Effective mass along ∇z from the ground state's density, in a base-centred orthorhombic lattice with space group Aem2

In the infinite continuum, H = −∇² + (∇²√ρ)/√ρ has ground state √ρ, where

ρ = 1 − 0.2 C₁ − 0.25 C₂ + 0.5 C₃
C₁ = cos x
C₂ = sin 2z
C₃ = sin x sin y sin z

The coordinates are the phases of the reciprocal basis vectors, in which ∇² = ∂x² + 1.5∂y² + 0.5∂z². For small k along ∇z the lowest band is φ|k|². Bound φ = m/m*, which is also a mean-field condensate's superfluid fraction at this density.

Bounds are rounded outwards (lower ones down, upper ones up). Percentages come from the printed numbers.

For periodic u, the state √ρ exp(iκ(z + u)) has energy κ²J, where J = ⟨ρ|∇(z + u)|²⟩ is a mean over the cell. The best u is exact to order κ², so φ = min J/0.5. Subdividing the cell proves 0.3 ≤ ρ ≤ 1.7, so φ ≥ 0.3. By Cauchy–Schwarz, any conserved current also gives a lower bound. A uniform one gives φ ≥ 1/⟨1/ρ⟩ ≥ 0.90, and straight streamlines (Leggett) the mean of each line's harmonic mean, φ ≥ 0.92. At fixed z, ρ averages to 1 − 0.25 sin 2z, so the best u(z) gives the harmonic mean of that, φ ≤ 0.969.

Any u has a residual r = ∇·ρ∇(z + u), and correcting it would lower J by exactly ⟨r (−∇·ρ∇)⁻¹ r⟩. Replacing ρ there by its extremes puts the minimum between J − R/0.3 and J − R/1.7, where R = ⟨r (−∇²)⁻¹ r⟩. These eleven waves are needed, with −∇²f = tf:

wave | t | mean square
f₁ = cos 2z | 2 | 1/2
f₂ = sin x sin y cos z | 3 | 1/8
f₃ = sin 2z | 2 | 1/2
f₄ = sin x sin y sin z | 3 | 1/8
f₅ = cos x cos 2z | 3 | 1/4
f₆ = sin 2x sin y cos z | 6 | 1/8
f₇ = cos 2x sin 2z | 6 | 1/4
f₈ = sin x sin y sin 3z | 7 | 1/8
f₉ = cos 2y sin 2z | 8 | 1/4
f₁₀ = sin 4z | 8 | 1/2
f₁₁ = cos 2x cos 2y sin 2z | 12 | 1/8

∇z·∇C₁ = 0, ∇z·∇C₂ = f₁ and ∇z·∇C₃ = 0.5 f₂. So u = 0 has r = −0.25 f₁ + 0.25 f₂ and R = 0.25²×(1/2)/2 + 0.25²×(1/8)/3 ≈ 0.01823, giving 0.878 ≤ φ ≤ 0.979, which gains nothing from below. Next vary u in f₁ and f₂.

−∇·(C₁∇f₁) = 2 f₅
−∇·(C₂∇f₁) = 2 f₁₀
−∇·(C₃∇f₁) = −(1/2) f₄ + (3/2) f₈
−∇·(C₁∇f₂) = 2 f₆
−∇·(C₂∇f₂) = f₄ + 2 f₈
−∇·(C₃∇f₂) = (1/8) f₃ − (3/8) f₇ − (1/2) f₉ + (3/4) f₁₁

With coefficients c₁ and c₂, J = 0.5 + 0.25 c₁ − 0.0625 c₂ + c₁² + 0.375 c₂². Near its minimum, u = −0.12 f₁ + 0.08 f₂ has J ≈ 0.48180 and
r = −0.01 f₁ + 0.01 f₂ − 0.005 f₃ − 0.01 f₄ − 0.048 f₅ + 0.032 f₆ + 0.015 f₇ + 0.13 f₈ + 0.02 f₉ − 0.06 f₁₀ − 0.03 f₁₁.
Then R ≈ 0.000811 (its largest parts being 37% from f₈, 28% from f₁₀ and 24% from f₅), so 0.9581 ≤ φ ≤ 0.9627. The best u has the symmetry of ∇z·∇ρ, and all such waves up to a cutoff give:

symmetrized waves in u | J/0.5 ≤ | φ ≥ | φ ≤ | width/(1 − φ) | time
7 with t ≤ 3 | 0.9631 | 0.9587 | 0.9624 | 9.6% | 1 ms
20 with t ≤ 8 | 0.96177 | 0.96126 | 0.96168 | 1.1% | 5 ms
47 with t ≤ 15 | 0.961616 | 0.961526 | 0.961600 | 0.19% | 1 ms
108 with t ≤ 27 | 0.9615835 | 0.9615776 | 0.9615825 | 0.013% | 7 ms
240 with t ≤ 50 | 0.96158119 | 0.96158103 | 0.96158116 | 0.00034% | 9 ms

So 1.03995381 ≤ m*/m ≤ 1.03995396. Second order in ρ − 1 gives 1 − 0.01823/0.5, which is provably too high, by about 5.1% of 1 − φ. Along ∇x, φ lies in [0.9680, 0.9681], so that direction is lighter. Along ∇y, φ lies in [0.9834, 0.9835], so that direction is lighter.

Changing the modulation gives:

ρ | second order | certified φ
1 − 0.1 C₁ − 0.125 C₂ + 0.25 C₃ | 0.9909 | [0.9907, 0.9908]
1 − 0.25 C₂ + 0.5 C₃ | 0.9635 | [0.9621, 0.9622]
1 − 0.2 C₁ + 0.5 C₃ | 0.9948 | [0.9946, 0.9947]
1 − 0.2 C₁ − 0.25 C₂ | 0.9688 | [0.9677, 0.9678]